Raising a lower bound a few operators at a time: one As=O bond and two lone pairs of the molecule O=[AsH], with one electron added

The molecule AsHO (SMILES O=[AsH]). It lies in the xy plane. Bond lengths in Å: O–As 1.57. We keep 8 electrons in 6 localized RHF/def2-SVP orbitals, and freeze the other 34. Filled in the mean field: 1 = σ(O–As), 2 = sp(O), 3 = p(O), 4 = πz(O–As). Empty: 5 = πz*(O–As), 6 = σ*(O–As).

Let a_p and b_p remove an up and a down electron from orbital p, and E_pq = a_p†a_q + b_p†b_q. Then H = Σ h_pq E_pq + ½ Σ (pq|rs) (E_pq E_rs − δ_qr E_ps) is defined by these rounded integrals, with h_pq = h_qp and (pq|rs) = (qp|rs) = (rs|pq). Any others are set to zero. That can drop small repulsion integrals, apart from their mean field, which we add to h. With that and the rounding, this H is only a model of the active space. Energies are in millihartree.
h11 = −5304, h22 = −5160, h33 = −4853, h44 = −4300, h55 = −3061, h66 = −3138, h12 = −396, h13 = 2, h16 = −960, h26 = 28, h36 = 96, h45 = −1115
(11|11) = 825, (11|22) = 556, (11|33) = 654, (11|44) = 586, (11|55) = 434, (11|66) = 538, (22|22) = 870, (22|33) = 694, (22|44) = 572, (22|55) = 401, (22|66) = 414, (33|33) = 732, (33|44) = 563, (33|55) = 402, (33|66) = 456, (44|44) = 545, (44|55) = 411, (44|66) = 429, (55|55) = 392, (55|66) = 375, (66|66) = 429
(12|12) = 14, (13|13) = 77, (14|14) = 71, (15|15) = 18, (16|16) = 121, (23|23) = 99, (24|24) = 67, (25|25) = 40, (26|26) = 22, (34|34) = 27, (35|35) = 12, (36|36) = 23, (45|45) = 127, (46|46) = 25, (56|56) = 24
(11|12) = 22, (11|16) = 163, (11|26) = 30, (11|36) = −12, (11|45) = 136, (22|12) = 16, (22|16) = 149, (22|26) = −55, (22|36) = −19, (22|45) = 216, (33|12) = 41, (33|16) = 161, (33|36) = −18, (33|45) = 180, (44|12) = 28, (44|16) = 107, (44|26) = 7, (44|36) = −11, (44|45) = 139, (55|12) = 9, (55|16) = 35, (55|26) = 16, (55|36) = −4, (55|45) = 34, (66|12) = 7, (66|13) = −7, (66|16) = 66, (66|26) = 21, (66|36) = −5, (66|45) = 53
(12|16) = 21, (12|26) = 6, (12|45) = 23, (13|23) = 53, (13|36) = 24, (14|15) = 22, (14|24) = 38, (14|25) = 32, (14|46) = 7, (14|56) = 33, (15|24) = 21, (15|25) = 13, (15|46) = 18, (15|56) = 5, (16|26) = −8, (16|36) = −9, (16|45) = 94, (23|26) = −5, (23|36) = 15, (24|25) = 51, (24|46) = 10, (24|56) = 12, (25|46) = 4, (25|56) = 13, (26|45) = −14, (34|35) = 16, (36|45) = −8

Here we add one electron, and keep the same orbitals and geometry.

E₀ is the lowest energy of this finite-basis H for 9 electrons with total spin 1/2. ⟨H⟩ is linear in the moments γ_pq = ⟨E_pq⟩ and Γ(pq|rs) = ⟨E_pq E_rs⟩ − δ_qr γ_ps, the spin-free one- and two-electron reduced density matrices (RDMs). As H is real, we can take the state to be real, with γ_pq = γ_qp and Γ(pq|rs) = Γ(rs|pq) = Γ(qp|sr). Minimizing ⟨H⟩ over all values of the moments that meet a chosen set of necessary conditions is a semidefinite program, and gives a lower bound (the variational 2-RDM method, or bootstrap).

Our operators are the excitations E_pq, the triplet excitations M_pq = √6 b_p†a_q, the singlet pairs S_pq = b_q a_p + b_p a_q, the triplet pairs T_pq = √6 a_q a_p, the hole pairs S† and T†, and c_p = √2 a_p and c†. The square roots only clear fractions. Averaging a state over all directions of its spin leaves γ and Γ unchanged, so we always do so, for trial states too. Then γ and Γ determine the averages of our operators' products. Normal ordering gives
⟨E_pq†E_rs⟩ = δ_pr γ_qs + Γ(qp|rs)
⟨M_pq†M_rs⟩ = 3δ_pr γ_qs − Γ(qp|rs) − 2Γ(qs|rp)
⟨S_pq†S_rs⟩ = Γ(pr|qs) + Γ(ps|qr)
⟨T_pq†T_rs⟩ = Γ(pr|qs) − Γ(ps|qr)
For holes, add 2δ_pq w_rs + 2δ_rs w_pq − δ_ps w_rq − δ_rq w_ps to each Γ(pq|rs), where w = δ − γ.

The N-representability conditions that we impose are:
- Sum rules, two for the number of electrons and one for the total spin: Σ γ_pp = 9, Σ_r Γ(pq|rr) = 8γ_pq and Σ Γ(pq|qp) = −24.
- Box bounds: 0 ≤ γ_pp ≤ 2, 0 ≤ Γ(pp|qq) ≤ 4, and any other γ is within ±1 and Γ within ±2.
- ⟨A†A⟩ ≥ 0 for each single operator A above.
- The square O†O has ⟨O†O⟩ ≥ 0 for every real combination O of the operators in a chosen basis, so that their moment matrix ⟨A†B⟩ is positive semidefinite. It has a block for each type of operator, and the constant 1 counts as type E. Complete blocks give the P (S, T), Q (S†, T†) and G (E, M) conditions.

This H is small enough to diagonalize, so we do that first. To make a trial state, we take the main kets of the exact lowest state, and optimize and round their amplitudes. This trial state, which we don't normalize, gives an upper bound. In its kets, pq creates the singlet pair a_p†b_q† + a_q†b_p†, pp creates a_p†b_p†, and a lone p creates a_p†.
ψ = 200|11 22 33 44 5⟩ + 30|11 22 33 55 4⟩ + 13|16 22 33 55 4⟩ − 12|22 33 44 66 5⟩ − 7|11 26 33 55 4⟩ − 5|11 22 33 66 5⟩ − 5|16 22 33 44 5⟩ − 4|11 22 44 66 5⟩ + 3|11 33 44 56 2⟩ − 3|12 33 44 66 5⟩ − 3|14 22 33 55 6⟩ + 2|11 22 36 44 5⟩ − 2|11 22 36 55 4⟩ − 2|11 33 44 66 5⟩ − |13 22 44 66 5⟩
Its energy is U ≈ −22463.724, and its correlation energy, counted from the determinant of its most occupied natural orbitals, is 24. The orbitals hold 1.98, 2.00, 2.00, 1.96, 1.03 and 0.02 electrons, each rounded separately. By the gap we mean U minus the lower bound, and by a gain or loss a rise or fall of the lower bound. We also solve with complete blocks beforehand, and use that bound and E₀ to judge our progress and decide when to stop.

We start with the operators that come nearest to annihilating ψ, those whose ⟨A†A⟩ in ψ is under 0.3 times its average over all states with this number and spin:
Block E: all but the constant, E11, E22, E33, E44, E51, E52, E53, E54, E55, E61, E62, E63, E64 and E65
Block M: all but M51, M52, M53, M54, M55, M61, M62, M63, M64 and M65
Block S: S16, S26, S36, S46, S55, S56, S66
Block S†: all but S56† and S66†
Block T: T16, T26, T36, T46, T56
Block T†: all but T46† and T56†
Block c: c6
Block c†: all but c5† and c6†
The bound is then −23688.

At each step we look for single operators or small groups that would rule out the current minimizer, and shortlist them, mainly by cheap estimates that use ψ. We try each candidate by solving again, and keep the one that raises the bound most per operator. Those that we show or work through are picked afterwards: the winner, and a sample that favours large gains and violations. Choices are made before rounding, and ties or very near ties are broken arbitrarily. Gains, losses and computed bounds follow from the rounded gaps, so a very small gain or loss shows as zero. Moments, matrix entries, weights and other diagnostics are each rounded from unrounded values, so they can disagree in the last digits, or show as zero when small. Numbers are computed in floating point unless they are called proved. Proved bounds are rounded outwards, and the windows between them come from the printed numbers, as do percentages. By the minimizer we mean the optimal moments, taken near their analytic centre if they aren't unique.

The dual solution is a certificate: it writes ⟨H⟩ as the bound plus nonnegative terms, such as weighted squares. A term's slack is its value in ψ, so the slacks add up to the gap and show where the bound, or ψ, falls short. In a tight certificate, an operator's square can therefore have a large weight only if the operator nearly annihilates ψ. A certificate's split into squares isn't unique, so squares that we quote in different places can come from different splits.

Step 1. The gap is 1224. We try 30 candidates, and show 9.
(a) The minimizer has Γ(15|46) = −2 (0.05 in ψ; coefficient 36 in ⟨H⟩, counting every term with this moment), Γ(16|45) = −2 (−0.14 in ψ; coefficient 188 in ⟨H⟩), Γ(11|44) = 4, Γ(14|41) = −2, Γ(55|66) = 0 and Γ(56|65) = 0. For O = S56 + 0.8 S14,
⟨O†O⟩ = [Γ(55|66) + Γ(56|65)] + 0.64[Γ(11|44) + Γ(14|41)] + 1.6[Γ(15|46) + Γ(16|45)] = 0.00 + 1.28 − 6.40 = −5.12, against 1.1 in ψ.
Adding S14 would constrain Γ(16|45), Γ(15|46) and Γ(16|44), whose box-bound terms have slack 350 + 74 + 51 = 475. It gains 192.
(b) The minimizer has Γ(16|26) = 2 (0.03 in ψ; coefficient −16 in ⟨H⟩) and Γ(16|16) = −2 (−0.12 in ψ; coefficient 121 in ⟨H⟩). For A = M16, B = M26 and C = M61,
⟨A†A⟩ = 3γ66 − 2Γ(11|66) − Γ(16|61) = 0
⟨A†B⟩ = −2Γ(12|66) − Γ(16|62) = 0, ⟨B†B⟩ = 3γ66 − 2Γ(22|66) − Γ(26|62) = 0
⟨A†C⟩ = −3Γ(16|16) = 6, ⟨B†C⟩ = −3Γ(16|26) = −6, ⟨C†C⟩ = 3γ11 − 2Γ(11|66) − Γ(16|61) = 6
So O = A − B − C has ⟨O†O⟩ = −18, against 5.1 in ψ.
Adding M61 would constrain Γ(16|45), Γ(16|16), Γ(15|46), Γ(16|44) and 7 more, whose box-bound terms have slack 350 + 228 + 74 + 51 + 98 = 801. It gains 508.
(c) The minimizer has Γ(16|26) = 2 (0.03 in ψ; coefficient −16 in ⟨H⟩), Γ(16|16) = −2 (−0.12 in ψ; coefficient 121 in ⟨H⟩), γ11 = 2, γ66 = 0, Γ(16|61) = 0, Γ(16|62) = 0 and Γ(26|62) = 0. For O = E16 − E26 + E61,
⟨O†O⟩ = [γ66 + Γ(16|61)] + [γ66 + Γ(26|62)] + [γ11 + Γ(16|61)] − 2Γ(16|62) + 2Γ(16|16) − 2Γ(16|26) = 0.00 + 0.00 + 2.00 + 0.00 − 4.00 − 4.00 = −6.00, against 1.8 in ψ.
Adding E61 would constrain Γ(16|45), Γ(16|16), Γ(16|36), Γ(16|26) and γ16, whose box-bound terms have slack 350 + 228 + 36 + 32 + 3 = 649. It gains 670.
Gains from other candidates: E44, E61 and E63 → 836; E54 → 441; E63 → 221; E65 → 71; M51 → 325; S66† → 546.
We keep E61, which moves an electron from σ(O–As) to σ*(O–As).

Step 2. The gap is 554. We try 29 candidates, and show 8.
Terms with most slack, taking at most one from each block: the square of E45 + 0.69 E61 + 0.61 E16 + 0.37 E66 + … with weight 137 has 96; 36(2 + Γ(15|46)) has 74; 33(2 + Γ(33|45)) has 57.
(a) The minimizer has Γ(46|46) = −2 (−0.05 in ψ; coefficient 25 in ⟨H⟩), γ44 = 1.45, γ66 = 0.19, Γ(44|66) = 0.13 and Γ(46|64) = 0.02. For O = M46 − 0.7 M64,
⟨O†O⟩ = [3γ66 − 2Γ(44|66) − Γ(46|64)] + 0.49[3γ44 − 2Γ(44|66) − Γ(46|64)] + 4.2Γ(46|46) = 0.29 + 1.99 − 8.40 = −6.12, against 2.7 in ψ.
Adding M64 would constrain Γ(15|46), Γ(26|45), Γ(46|46), Γ(36|45) and Γ(25|46), whose box-bound terms have slack 74 + 54 + 49 + 32 + 16 = 225. It gains 214.
(b) The minimizer has Γ(15|46) = −2 (0.05 in ψ; coefficient 36 in ⟨H⟩), Γ(16|45) = −1.04 (−0.14 in ψ; coefficient 188 in ⟨H⟩), Γ(11|44) = 2.88, Γ(14|41) = −1.42, Γ(55|66) = 0.22 and Γ(56|65) = −0.17. For O = S56 + 0.8 S14,
⟨O†O⟩ = [Γ(55|66) + Γ(56|65)] + 0.64[Γ(11|44) + Γ(14|41)] + 1.6[Γ(15|46) + Γ(16|45)] = 0.05 + 0.93 − 4.86 = −3.88, against 1.1 in ψ.
Adding S14 would constrain Γ(15|46), whose box-bound term has slack 74. It gains 97.
(c) The minimizer has Γ(26|26) = −2 (−0.02 in ψ; coefficient 22 in ⟨H⟩), Γ(36|36) = −2 (−0.04 in ψ; coefficient 23 in ⟨H⟩), γ22 = 2.00, γ33 = 1.90, Γ(22|22) = 2.00, Γ(23|23) = 0, Γ(33|33) = 1.80 and Γ(66|66) = 0.17. For O = S22† + S33† + S66†,
⟨O†O⟩ = [4 − 4γ22 + 2Γ(22|22)] + [4 − 4γ33 + 2Γ(33|33)] + [4 − 4γ66 + 2Γ(66|66)] + 4Γ(23|23) + 4Γ(26|26) + 4Γ(36|36) = 0.00 + 0.00 + 3.58 + 0.00 − 8.00 − 8.00 = −12.42, against 3.7 in ψ.
Adding S66† would constrain Γ(46|46), Γ(36|36) and Γ(26|26), whose box-bound terms have slack 49 + 45 + 44 = 138. It gains 154.
Gains from other candidates: E51 → 133; E64 → 148; M54 → 144; S22 and S33 → 79; T56† → 135.
We keep M64, which moves an electron from πz(O–As) to σ*(O–As) and flips its spin. The new certificate has M64 in the square of M15 + 0.63 M14 − 0.39 M25 − 0.28 M64 + …, with weight 65, and its cross terms with M64 supply all of the coefficient 36 of Γ(15|46) in ⟨H⟩.

In tables, O combines the new operators, and perhaps some already in the basis, so that its square has a negative average at the minimizer.

Step 3. The gap is 340. We try 29 candidates, and show 10.
Slack in each block or other part of the certificate, leaving out any that rounds to zero: box bounds 276, E 38, M 21, S 1, S† 3, T† 1.
Terms with most slack: 33(2 + Γ(11|45)) has 57; 26(2 + Γ(25|56)) has 52.
The minimizer has Γ(25|56) = −2 (0.00 in ψ; coefficient 26 in ⟨H⟩), γ55 = 1.21, γ66 = 0.07, Γ(22|66) = 0.14, Γ(26|55) = −0.02, Γ(26|62) = −0.07 and Γ(55|55) = 0.43. For O = M26 − 0.8 M55,
⟨O†O⟩ = [3γ66 − 2Γ(22|66) − Γ(26|62)] + 0.64[3γ55 − 3Γ(55|55)] + 1.6[2Γ(25|56) + Γ(26|55)] = 0.00 + 1.50 − 6.43 = −4.93, against 1.8 in ψ.
Adding M55 would constrain Γ(25|56) and Γ(15|56), whose box-bound terms have slack 52 + 20 = 72. It gains 111.
Other candidates:
add | O | ⟨O†O⟩ | in ψ | gain
E52 | E46 + 0.8 E52 | −2.7 | 0.57 | 132
E53 | E46 + 0.8 E53 | −2.7 | 0.61 | 55
E54 | E26 − 0.7 E54 | −1.5 | 0.38 | 84
M52 | M42 − 0.7 M52 | −2.6 | 0.93 | 92
M63 | M36 − 0.6 M63 | −5.1 | 2.0 | 51
S56† | S25† + 0.8 S56† | −2.8 | 0.59 | 151
T15, T24, T25 | T56 + 0.6 T24 + 0.5 T25 + 0.3 T15 | −5.7 | 2.9 | 97
T24 | T56 + 0.5 T24 | −1.8 | 1.4 | 32
T56† | T56† + 0.9 T24† + 0.9 T34† | −10 | 2.6 | 134
We keep S56†, which puts a singlet pair into πz*(O–As) and σ*(O–As). The new certificate has S56† in the square of S46† − 0.74 S56† − 0.67 S24† − 0.39 S25† + …, with weight 45, and its cross terms with S56† supply all of the coefficient 26 of Γ(25|56) in ⟨H⟩.

Step 4. The gap is 188.8. We try 29 candidates, and show 10.
Slack by part: box bounds 89, E 50, M 30, S 1, S† 18, T† 1.
Terms with most slack: 23(2 + Γ(36|36)) has 45; the square of E45 + 0.85 E16 + 0.48 E61 − 0.24 E13 + … with weight 140 has 44.
The minimizer has Γ(26|26) = −2 (−0.02 in ψ; coefficient 22 in ⟨H⟩), γ22 = 1.94, γ66 = 0.08 and Γ(26|62) = −0.07. For O = E26 + 0.6 E62,
⟨O†O⟩ = [γ66 + Γ(26|62)] + 0.36[γ22 + Γ(26|62)] + 1.2Γ(26|26) = 0.01 + 0.67 − 2.40 = −1.72, against 0.69 in ψ.
Adding E62 would constrain Γ(26|26), whose box-bound term has slack 44. It gains 60.7.
Other candidates:
add | O | ⟨O†O⟩ | in ψ | gain
E11 | E45 + 0.3 E61 + 0.2 E11 | −0.17 | 0.17 | 21.3
E44 | E45 + 0.4 E61 + 0.3 E44 | −0.25 | 0.41 | 26.8
M54 | M26 + 0.9 M36 − 0.7 M54 | −1.6 | 1.4 | 21.9
M62 | M26 − 0.6 M62 | −5.1 | 2.1 | 41.3
M63 | M36 − 0.6 M63 | −5.1 | 2.0 | 42.3
S22, S33 | S66 + 0.5 S22 + 0.5 S33 | −6.0 | 1.9 | 82.6
S33 | S66 + 0.6 S33 | −3.3 | 1.4 | 41.5
S66† | S33† + 0.6 S66† | −3.4 | 1.3 | 96.1
T24, T34 | T56 + 0.3 T24 + 0.3 T34 | −1.3 | 1.0 | 11.2
We keep S66†, which puts a singlet pair into σ*(O–As). The new certificate has S66† in the square of S11† + 0.71 S16† + 0.64 S55† + 0.61 S33† + 0.15 S66† + …, with weight 61, and its cross terms with S66† supply all of the coefficient 23 of Γ(36|36) in ⟨H⟩.

If a square averages to −v at the minimizer, forcing it up to zero should raise the bound by about kv²/2, where k is its stiffness. A new operator often gains more than that, since it allows other squares too. One extra solve gives the stiffness of every square: 1/k = gᵀ(∇²Φ)⁻¹g, where g is the gradient of that average with respect to the independent moments, and Φ = −μ Σ log det is the interior-point solver's barrier, summed over the blocks and scalar inequalities, at the central path's point with μ = gap/200. These estimates can be a poor guide, so we leave them out at steps where box bounds account for much of the gap, and out of a step's table, or its set of worked examples, if that has an estimate far above the gap.

Step 5. The gap is 92.7. We try 30 candidates, and show 7.
Slack by part: E 43, M 30, S† 19, T† 1.
Terms with most slack: the square of E45 + 0.56 E16 + 0.41 E61 − 0.22 E13 + … with weight 165 has 37; the square of M25 − 0.92 M14 − 0.51 M15 + 0.44 M35 + … with weight 52 has 28.
(a) The minimizer has Γ(25|46) = −1.00 (−0.03 in ψ; coefficient 8 in ⟨H⟩) and Γ(26|45) = 0.97 (0.07 in ψ; coefficient −28 in ⟨H⟩). For A = T56, B = T24 and C = T14,
⟨A†A⟩ = Γ(55|66) − Γ(56|65) = 0.11
⟨A†B⟩ = Γ(25|46) − Γ(26|45) = −1.96, ⟨B†B⟩ = Γ(22|44) − Γ(24|42) = 5.09
⟨A†C⟩ = Γ(15|46) − Γ(16|45) = 1.35, ⟨B†C⟩ = Γ(12|44) − Γ(14|42) = 0.12, ⟨C†C⟩ = Γ(11|44) − Γ(14|41) = 5.14
So O = A + 0.3B − 0.2C has ⟨O†O⟩ = −1.0, against 0.68 in ψ.
Adding T14 and T24 would give the enlarged matrix the lowest eigenvalue −0.86, whose eigenvector's square has stiffness 30, which suggests a gain of 11. They gain 15.3, and separately they gain 4.3 and 6.1.
(b) The minimizer has Γ(26|45) = 0.97 (0.07 in ψ; coefficient −28 in ⟨H⟩), γ44 = 1.75, γ66 = 0.06, Γ(26|62) = −0.06 and Γ(45|54) = −1.10. For O = E26 − 0.7 E54,
⟨O†O⟩ = [γ66 + Γ(26|62)] + 0.49[γ44 + Γ(45|54)] − 1.4Γ(26|45) = 0.00 + 0.32 − 1.36 = −1.04, against 0.38 in ψ.
Adding E54 would give eigenvalue −1.2 and stiffness 39, so we expect 28. It gains 72.2.
Gains from other candidates: E44 → 25.9; E51 → 24.3; E53 → 7.5; M54 → 23.2; T24 → 6.1.
We keep E54, which moves an electron from πz(O–As) to πz*(O–As). To see why E16 and E54 go together, note that E16|16 22 33 55 4⟩ = −2 E54|11 22 33 44 5⟩ and E16|14 22 33 55 6⟩ = E54|11 22 33 44 5⟩. In ψ, |16 22 33 55 4⟩, |14 22 33 55 6⟩ and |11 22 33 44 5⟩ have amplitudes 13, −3 and 200, so they cancel in E16 + 0.14 E54. Its square averages to 0.010 in ψ, against 0.030 for E16 alone. The new certificate has E54 in the square of E16 − 0.43 E21 − 0.28 E26 + 0.28 E54 + …, with weight 249, and its cross terms with E54 supply 138 of the coefficient 188 of Γ(16|45) in ⟨H⟩.

Step 6. The gap is 20.51. We try 27 candidates, and show 9.
Slack by part: E 6.1, M 5.3, S 0.4, S† 8.1, T† 0.6.
Terms with most slack: the square of E16 − 0.44 E21 + 0.27 E54 + 0.24 E45 + … with weight 251 has 6; the square of S11† − 0.81 S16† + 0.29 S22† + 0.27 S33† + … with weight 85 has 5.
(a) The minimizer has Γ(34|53) = 0.280 (0.14 in ψ; coefficient 32 in ⟨H⟩), γ33 = 1.996, Γ(34|43) = −1.932 and Γ(35|53) = −1.04. For O = E43 − 0.3 E53,
⟨O†O⟩ = [γ33 + Γ(34|43)] + 0.09[γ33 + Γ(35|53)] − 0.6Γ(34|53) = 0.0640 + 0.0860 − 0.1680 = −0.0180, against 0.038 in ψ.
Adding E53 would give eigenvalue −0.021 and stiffness 1400, so we expect 0.31. It gains 0.49.
(b) The minimizer has Γ(16|44) = −0.48 (−0.07 in ψ; coefficient 214 in ⟨H⟩) and Γ(44|45) = −0.28 (−0.14 in ψ; coefficient 278 in ⟨H⟩). For A = E45, B = E16, C = E44 and D = E61,
⟨A†A⟩ = γ55 + Γ(45|54) = 0.04
⟨A†B⟩ = Γ(16|54) = 0.01, ⟨B†B⟩ = γ66 + Γ(16|61) = 0.07
⟨A†C⟩ = γ45 + Γ(44|45) = −0.56, ⟨B†C⟩ = Γ(16|44) = −0.48, ⟨C†C⟩ = γ44 + Γ(44|44) = 3.81
⟨A†D⟩ = Γ(16|45) = −0.22, ⟨B†D⟩ = Γ(16|16) = −0.14, ⟨C†D⟩ = Γ(16|44) = −0.48, ⟨D†D⟩ = γ11 + Γ(16|61) = 1.95
So O = A + 0.7B + 0.2C + 0.2D has ⟨O†O⟩ = −0.21, against 0.083 in ψ.
Adding E44 would give eigenvalue −0.18 and stiffness 390, so we expect 6.3. It gains 14.50.
Gains from other candidates: the constant → 13.93; E11 → 13.81; E22 → 13.95; E33 → 13.95; M51 → 1.67; T46† → 1.19; T46† and T56† → 7.24.
We keep E44, which counts the electrons in πz(O–As). Note that E45|11 22 33 55 4⟩ = −0.5 E44|11 22 33 44 5⟩. These kets have amplitudes 30 and 200 in ψ, so they cancel in E45 + 0.075 E44. Its square averages to 0.015 in ψ, against 0.035 for E45 alone.

Step 7. The gap is 6.01. We try 29 candidates, and show 9.
Terms with most slack: the square of E16 + 0.45 E45 − 0.43 E21 − 0.31 E26 + … with weight 253 has 1.3; the square of S11† + 0.95 S22† + 0.59 S33† + 0.4 S44† + … with weight 55 has 0.7.
add | lowest eigenvector of the enlarged matrix | eigenvalue −v | eigenvector's square in ψ | k | kv²/2 | gain
1 | 0.5 E16 + 0.5 E26 + 0.3 E44 − 0.6 + … | −0.0067 | 0.0013 | 15000 | 0.34 | 0.66
E22 | 0.6 E16 + 0.5 E26 + 0.4 E44 − 0.4 E22 + … | −0.0082 | 0.0019 | 7300 | 0.25 | 0.61
E51 | 0.8 E56 + 0.5 E41 − 0.2 E24 − 0.05 E51 + … | −0.0013 | 0.0020 | 49000 | 0.04 | 0.10
E62 | 0.8 E45 − 0.4 E26 + 0.4 E16 − 0.07 E62 + … | −0.0088 | 0.0051 | 31000 | 1.2 | 1.58
M61 | 0.8 M16 − 0.4 M26 + 0.2 M12 − 0.07 M61 + … | −0.011 | 0.0040 | 2400 | 0.15 | 0.31
M61, M62 | 0.8 M16 − 0.6 M26 − 0.08 M61 + 0.05 M12 + … | −0.020 | 0.0069 | 1800 | 0.36 | 0.53
S45 | 0.8 S66 + 0.5 S55 + 0.1 S45 + 0.05 S16 + … | −0.0084 | 0.032 | 600 | 0.02 | 0.04
T46† | 0.8 T14† − 0.5 T46† − 0.3 T15† − 0.2 T25† + … | −0.021 | 0.0022 | 1200 | 0.26 | 0.78
T56† | 0.7 T24† − 0.6 T14† + 0.4 T25† + 0.1 T56† + … | −0.027 | 0.0036 | 2000 | 0.73 | 1.16
We keep E62, which moves an electron from sp(O) to σ*(O–As).

Step 8. The gap is 4.43. We try 26 candidates.
Terms with most slack: the square of E16 − 0.54 E21 + 0.53 E45 − 0.21 E13 + … with weight 262 has 0.6; the square of S15† + 0.72 S14† + 0.42 S24† + 0.4 S46† + … with weight 67 has 0.5.
As a check, we then solve for each operator not yet in block E, with these gains: the constant → 0.60; E11 → 0.64; E22 → 0.53; E33 → 0.40; E51 → 0.13; E52 → 0.44; E53 → 0.05; E55 → 0.64; E63 → 0.25; E64 → 0.21; E65 → 0.22.
And for each not yet in block M: M51 → 0.00; M52 → 0.10; M53 → 0.02; M54 → 0.26; M55 → 0.12; M61 → 0.28; M62 → 0.03; M63 → 0.02; M65 → 0.01.
And for each not yet in block S: S11 → 0.24; S12 → 0.02; S13 → 0.01; S14 → 0.00; S15 → 0.00; S22 → 0.01; S23 → 0.00; S24 → 0.00; S25 → 0.00; S33 → 0.03; S34 → 0.00; S35 → 0.00; S44 → 0.08; S45 → 0.04.
And for each not yet in block T†: T46† → 0.59; T56† → 0.61.
The best of these is also the best of our candidates. We keep E11, which counts the electrons in σ(O–As).

Step 9. The gap is 3.79. We try 29 candidates, and show 7.
Slack by part: E 1.27, M 0.63, S 0.40, S† 1.16, T† 0.33.
(a) The minimizer has Γ(12|44) = 0.012 (0.008 in ψ; coefficient 56 in ⟨H⟩). For A = T14†, B = T24† and C = T56†,
⟨A†A⟩ = 6 − 3γ11 − 3γ44 + Γ(11|44) − Γ(14|41) = 0.010
⟨A†B⟩ = −3γ12 + Γ(12|44) − Γ(14|42) = −0.004, ⟨B†B⟩ = 6 − 3γ22 − 3γ44 + Γ(22|44) − Γ(24|42) = 0.002
⟨A†C⟩ = Γ(15|46) − Γ(16|45) = 0.20, ⟨B†C⟩ = Γ(25|46) − Γ(26|45) = −0.13, ⟨C†C⟩ = 6 − 3γ55 − 3γ66 + Γ(55|66) − Γ(56|65) = 2.87
So O = A − B − 0.1C has ⟨O†O⟩ = −0.017, against less than 0.0001 in ψ.
Adding T56† would give eigenvalue −0.011 and stiffness 4000, so we expect 0.24. It gains 0.46.
(b) The minimizer has Γ(11|66) = 0.035 (0.023 in ψ). For A = M16 and B = M61,
⟨A†A⟩ = 3γ66 − 2Γ(11|66) − Γ(16|61) = 0.018
⟨A†B⟩ = −3Γ(16|16) = 0.392, ⟨B†B⟩ = 3γ11 − 2Γ(11|66) − Γ(16|61) = 5.87
So O = A − 0.07B has ⟨O†O⟩ = −0.0081, against 0.0033 in ψ.
Adding M61 would give eigenvalue −0.012 and stiffness 3400, so we expect 0.24. It gains 0.43.
Gains from other candidates: E55 → 0.19; M51 → 0.16; S11 → 0.31; S11 and S44 → 0.58; S33 → 0.05.
We keep T56†, which puts a triplet pair into πz*(O–As) and σ*(O–As). The new certificate has T56† in the square of T24† − 0.68 T14† + 0.5 T25† + 0.09 T56† + …, with weight 53, and its cross terms with T56† supply −9.1 of the coefficient −28 of Γ(26|45) in ⟨H⟩.

Steps 10 to 16, showing only what we keep:
step | gap | add | O | ⟨O†O⟩ | in ψ | gain
10 | 3.33 | T46† | T15† + 0.8 T46† − 0.1 T56† | −0.013 | 0.0007 | 0.42
11 | 2.913 | E63 | E36 + 0.1 E45 − 0.03 E54 + 0.03 E63 | −0.00084 | 0.00046 | 0.250
12 | 2.663 | M61 | M16 − 0.7 M11 − 0.6 M66 + 0.3 M12 − 0.06 M61 | −0.0049 | 0.0036 | 0.208
13 | 2.455 | S11 | S66 + 0.4 S55 + 0.06 S11 | −0.014 | 0.029 | 0.151
14 | 2.304 | E51, E52 | E56 + 0.5 E41 − 0.05 E51 + 0.05 E52 | −0.0022 | 0.0024 | 0.270
15 | 2.034 | E55 | E16 − 0.48 E55 + 0.3 E66 + 0.26 E11 + 0.1 E54 + 0.07 E61 | −0.0023 | 0.0026 | 0.163
16 | 1.871 | E64 | E46 − 0.04 E51 + 0.04 E64 + 0.03 E52 | −0.0018 | 0.00071 | 0.121

With 17 operators added, the bound is −22465.474 and the gap is 1.750. We stop here, because little is left to gain in this way.

To judge what completing one block would gain, we can add up kv²/2 over the negative eigenvectors that it would have at the last minimizer:
block | lowest eigenvalue | Σ kv²/2 | gain
E | −0.00065 | 0.11 | 0.167
M | −0.0033 | 0.084 | 0.133
S | −0.021 | 0.29 | 0.206
T | 0.012 | 0 | 0.000
Completing every block, which gives all of P, Q and G, would leave a gap of 1.337. Adding the T1 and T2 conditions as well, ⟨O†O + OO†⟩ ≥ 0 for every cubic O, would leave 0.227.

To see which of the first 15 choices still matter, we take each out of the final basis in turn:
operators | gain when added | loss if removed now
E61 | 670 | 9.73
M64 | 214 | 0.010
S56† | 151 | 3.89
S66† | 96.1 | 4.13
E54 | 72.2 | 8.08
E44 | 14.50 | 0.260
E62 | 1.58 | 1.155
E11 | 0.64 | 0.039
T56† | 0.46 | 0.252
T46† | 0.42 | 0.055
E63 | 0.250 | 0.197
M61 | 0.208 | 0.041
S11 | 0.151 | 0.126
E51, E52 | 0.270 | 0.331
E55 | 0.163 | 0.182

The sum-of-squares certificate for the conditions that we chose, rounded to rational numbers and verified in exact arithmetic, proves E₀ ≥ −22465.475. These are some of its main squares:
weight | operator | slack
370 | E16 + 0.41 E45 − 0.34 E21 + 0.15 E44 + … | 0.30
197 | S14† + 0.46 S25† + 0.35 S15† + 0.25 S24† + … | 0.14
150 | S11† + 0.19 S16† + 0.19 S26† + 0.11 S44† + … | 0.01
108 | E56 + 0.66 E25 + 0.57 E41 − 0.35 E35 + … | 0.21
70 | T14† + 0.35 T15† + 0.33 T25† + 0.17 T46† + … | 0.01
57 | M26 + 0.91 M16 − 0.66 M21 − 0.43 M11 + … | 0.07
Since E16 puts an electron into the nearly full σ(O–As), it nearly annihilates ψ, and its square averages to only 0.030 there.
The operator S25† + 0.4 S15† puts an electron into the combination of orbitals φ2 + 0.4φ1 (where φ_p is orbital p), which already holds 2.00 electrons. So its square averages to only 0.00012 in ψ, against 0.00053 for S25† alone.
Since S11† puts an electron into the nearly full σ(O–As), it nearly annihilates ψ, and its square averages to only 0.014 there.

With the trial state, we have proved −22465.475 ≤ E₀ ≤ −22463.723, a window of 1.752, or 7.3% of ψ's correlation energy. Our earlier diagonalization gave E₀ ≈ −22463.907, so the lower bound is off by 1.568 and the upper by 0.184.